Zero-point energy of ⁴⁰Ca³²S⁺ from local energies

The ²Π state of ⁴⁰Ca³²S⁺, not rotating and with electron spin ignored, is modelled in cm⁻¹ on the whole line by

H = −1.367 d²/dx² + V, V = 28300y² + 600y⁴, y = 1 − e⁻ˣ < 1.

Here x = 1.2(r − 2.499) for a bond length r in Å, and the reduced mass 17.762 u gives the kinetic coefficient K = 1.367. V was fitted to CCSD(T)/def2-TZVPP energies from 2.22 to 2.83 Å (rms error 1 cm⁻¹ about its unrounded minimum) and made to keep a single well outside that range; the rounded numbers define H.

Enclose the lowest eigenvalue E₀, and test the spectroscopic formulas for ⁴⁰Ca³²S⁺ against it. All claims are about this model, not about experiment.

Bounds, including any figure marked "at least", are rounded outwards (lower ones down, upper ones up). Slacks and percentages come from the printed numbers.

Expanding, V = 28300(x² − x³ + 0.6045x⁴ + …). Perturbation theory then gives levels Y₀₀ + ωₑ(v + ½) − ωₑxₑ(v + ½)², with ωₑ = 2√(1.367·28300) = 393.3756474, ωₑxₑ = 1.3235265 and Dunham's constant Y₀₀ = 0.0108684.

A Morse curve D(y − η)² has levels (2v + 1)√(KD)(1 − η) − K(v + ½)². With D = 28304 and η = 0, V minus that curve is about −4y² + 600y⁴, which is at least −0.007 (lowest at y = −0.058). So

E₀ ≥ √(1.367·28304) − 1.367/4 − 0.007 ≥ 196.352.

For A = d/dx + W(y), H = K A†A + U with U = V − KW² + K(1 − y)dW/dy, so E₀ ≥ min U. A linear W repeats the Morse comparison. A term wy² in W keeps U bounded below for |w| < √(600/1.367) = 21.0. Take

W = −0.5 + 143.893y,
U ≈ 196.36 − 4.002y² + 600y⁴.

U has minima 196.3533 at y = −0.058 and 196.3533 at y = 0.058, so E₀ ≥ 196.353. That removes 6.3% of the Morse bound's slack. It is still 0.015 under the best upper bound below, 196.3677545. In an uncertified grid solution the discarded K⟨A†A⟩ accounts for under 10⁻⁵ cm⁻¹, and the rest is the mean of U above the bound.

From above, take φ = exp(−143.5x − 144e⁻ˣ). Integrating by parts, 288⟨yⁿ⁺¹⟩ = (1 − n)⟨yⁿ⟩ + n⟨yⁿ⁻¹⟩, so ⟨y⟩ = 0.003472, ⟨y²⟩ = 0.00347222222, ⟨y³⟩ = 1.206×10⁻⁵ and ⟨y⁴⟩ = 3.60853×10⁻⁵. The kinetic energy is 1.367·143.5/2, and

E₀ ≤ ⟨H⟩ ≈ 98.0822500 + 98.2638889 + 0.0216512, at most 196.367791.

The local energy Hφ/φ ≈ 196.506 − 46.11y² + 600y⁴ has variance σ² = 0.028353. Also V ≥ 28300y², which puts E₁ above 586.9. Temple's inequality, E₀ ≥ ⟨H⟩ − σ²/(E₁ − ⟨H⟩), then lowers ⟨H⟩ by 0.028353/(586.9 − 196.367791) ≈ 0.0000726, to E₀ ≥ 196.367717.

Now multiply φ by a polynomial F(y). Any positive ψ gives Barta's bound E₀ ≥ min Hψ/ψ, which is the factorization with W = −ψ′/ψ; a linear program chooses F for it. Temple's bound uses the F of lowest energy (Ritz's). Each slack is the distance below 196.3677545, relative to the anharmonic shift |E₀ − ωₑ/2| = 0.320.

degree ≤ | Barta | slack | Temple | slack | Ritz (upper) | time
0 | 195.62 | 234% | 196.367717 | 0.012% | 196.367791 | 100 ms
2 | 196.350 | 5.5% | 196.3677508 | 0.0012% | 196.3677557 | 300 ms
4 | 196.354 | 4.3% | 196.3677544 | 3.1×10⁻⁵% | 196.3677546 | 400 ms
6 | 196.36760 | 0.048% | 196.3677544 | 3.1×10⁻⁵% | 196.3677545 | 600 ms
8 | 196.3677527 | 0.00056% | 196.3677544 | 3.1×10⁻⁵% | 196.3677545 | 1.2 s

Barta's certificate for degree ≤ 4 is F = 1 + 5×10⁻⁵ y + 0.0532y² + 0.0398y³ + 0.005y⁴. Its local energy dips to 196.3542 at y = −0.061 and 196.3543 at y = 0.056, while φ has an rms width of 0.059 in y. Sturm's theorem shows that neither F nor (H − 196.354)(Fφ)/φ has a root with y ≤ 1.

Barta's bound passes Temple's for φ alone at degree 8. For ⁴⁰Ca³²S⁺ the best enclosure is 196.3677544 ≤ E₀ ≤ 196.3677545 cm⁻¹. Hence ωₑ/2 = 196.688 is too high by at least 0.32, ωₑ/2 − ωₑxₑ/4 = 196.3569 is too low by at least 0.010 and ωₑ/2 − ωₑxₑ/4 + Y₀₀ = 196.3678105 is too high by at least 5.5×10⁻⁵.

Gaps and ratios use the printed bounds unless stated. Intermediate decimals and uncertified values are each rounded from full precision. The final lower bound is the table's at degree 4, and the worked certificates are lower rungs.